The band edge of a layered potential

(a) A particle on the line has H = −d²/dx² + V (ħ²/2m = 1). V is periodic, and each period has layers of widths w = (1/2, 1/2, 1/2, 1/2, 1/2) and heights h = (0, 2, 3, 4, 1). Enclose the bottom E₀ of the spectrum.
(b) As in (a), with h = (0, 4, 3, 4, 1).
(c) As in (a), with h = (0, 16, 3, 4, 1).

Bounds are rounded outwards (lower ones down, upper ones up), the free gap is rounded down, and the rank-one test's sum is rounded up. Percentages come from the rounded numbers as printed.

(a) The bottom belongs to a periodic function, and H ≥ V + W′ − W² for any W. The mean of V is μ = (1 + 3/2 + 2 + 1/2)/(5/2) = 2, an upper bound. With W′ = μ − V, W passes the interfaces at 0, 1, 1, 1/2, −1/2, 0 plus a constant, so centring it gives E₀ ≥ 2 − (3/4)² = 23/16 > 1.437.

On one period −d²/dx² ≥ Δ(1 − |1⟩⟨1|), with Δ ≤ 4π²/(Σw)², the free gap, and |1⟩ the normalized constant. By Cauchy–Schwarz, H ≥ E if E < Δ and Σw/(h + Δ − E) ≤ Σw/Δ. Here 16π²/25 > 25/4 = Δ, and E = 42/25 passes the rank-one test: 50/457 + 50/657 + 50/757 + 50/857 + 50/557 ≤ 0.39968 ≤ 2/5. So E₀ ≥ 42/25 = 1.68.

For an upper bound let g be periodic with mean zero and g″ = V − μ, so that ∫Vg = −∫g′². At depth t in each layer, the first-order correction is
  g = 1/4 + 2t/5 − t²: ∫g′² = 7/150, ∫g² = 43/1200
  g = 1/5 − 3t/5: ∫g′² = 9/50, ∫g² = 1/200
  g = −1/10 − 3t/5 + t²/2: ∫g′² = 43/600, ∫g² = 221/9600
  g = −11/40 − t/10 + t²: ∫g′² = 73/600, ∫g² = 81/3200
  g = −3/40 + 9t/10 − t²/2: ∫g′² = 133/600, ∫g² = 33/3200
In all ∫g′² = 77/120, ∫g² = 191/1920 and ∫(V − μ)g² = −1/120. So 1 + g gives E₀ ≤ 2 + (−77/120 − 1/120)/(5/2 + 191/1920) = 8734/4991 < 1.750.

So 1.680 ≤ E₀ ≤ 1.750, a gap of 28% of the depth below V's mean (0.252). Numerically (uncertified) E₀ ≈ 1.7481. On the same scale the lower bounds 1.437 and 1.680 miss it by 123% and 27%, and the upper bounds 2.000 and 1.750 by 100% and 0.75%.

(b) The mean of V is μ = (2 + 3/2 + 2 + 1/2)/(5/2) = 12/5, an upper bound. With W′ = μ − V, W passes the interfaces at 0, 6/5, 2/5, 1/10, −7/10, 0 plus a constant, so centring it gives E₀ ≥ 12/5 − (19/20)² = 599/400 = 1.4975.

Here 16π²/25 > 25/4 = Δ, and E = 23/12 passes the rank-one test: 3/26 + 3/50 + 3/44 + 3/50 + 3/32 ≤ 0.3974 ≤ 2/5. So E₀ ≥ 23/12 > 1.9166.

At depth t in each layer, the first-order correction is
  g = 3/10 + t/5 − 6t²/5: ∫g′² = 7/50, ∫g² = 199/6000
  g = 1/10 − t + 4t²/5: ∫g′² = 31/150, ∫g² = 11/1500
  g = −1/5 − t/5 + 3t²/10: ∫g′² = 1/200, ∫g² = 1217/48000
  g = −9/40 + t/10 + 4t²/5: ∫g′² = 91/600, ∫g² = 557/48000
  g = 1/40 + 9t/10 − 7t²/10: ∫g′² = 103/600, ∫g² = 1037/48000
In all ∫g′² = 27/40, ∫g² = 317/3200 and ∫(V − μ)g² = −193/3000. So 1 + g gives E₀ ≤ 12/5 + (−27/40 − 193/3000)/(5/2 + 317/3200) < 2.1156.

So 1.9166 ≤ E₀ ≤ 2.1156, a gap of 70% of the depth below V's mean (0.286). Numerically (uncertified) E₀ ≈ 2.11420. On the same scale the lower bounds 1.4975 and 1.9166 miss it by 216% and 69%, and the upper bounds 2.4000 and 2.1156 by 100% and 0.49%.

(c) The mean of V is μ = (8 + 3/2 + 2 + 1/2)/(5/2) = 24/5, an upper bound. With W′ = μ − V, W passes the interfaces at 0, 12/5, −16/5, −23/10, −19/10, 0 plus a constant, so centring it gives E₀ ≥ 24/5 − (14/5)² = −76/25 = −3.04, no better than min V.

Here 16π²/25 > 25/4 = Δ, and E = 7/3 passes the rank-one test: 6/47 + 6/239 + 6/83 + 6/95 + 6/59 ≤ 0.39 ≤ 2/5. So E₀ ≥ 7/3 > 2.33.

At depth t in each layer, the first-order correction is
  g = 3/5 − t − 12t²/5: ∫g′² = 133/50, ∫g² = 47/750
  g = −1/2 − 17t/5 + 28t²/5: ∫g′² = 223/150, ∫g² = 599/1500
  g = −4/5 + 11t/5 − 9t²/10: ∫g′² = 313/200, ∫g² = 4073/48000
  g = 3/40 + 13t/10 − 2t²/5: ∫g′² = 367/600, ∫g² = 3833/48000
  g = 5/8 + 9t/10 − 19t²/10: ∫g′² = 91/600, ∫g² = 11513/48000
In all ∫g′² = 259/40, ∫g² = 2773/3200 and ∫(V − μ)g² = 9131/3000. So 1 + (1/2)g gives E₀ ≤ 24/5 + (−777/160 + 9131/12000)/(5/2 + 2773/12800) < 3.30.

So 2.33 ≤ E₀ ≤ 3.30, a gap of 59% of the depth below V's mean (1.64). Numerically (uncertified) E₀ ≈ 3.162. On the same scale the lower bounds −3.04 and 2.33 miss it by 378% and 51%, and the upper bounds 4.80 and 3.30 by 100% and 8.4%.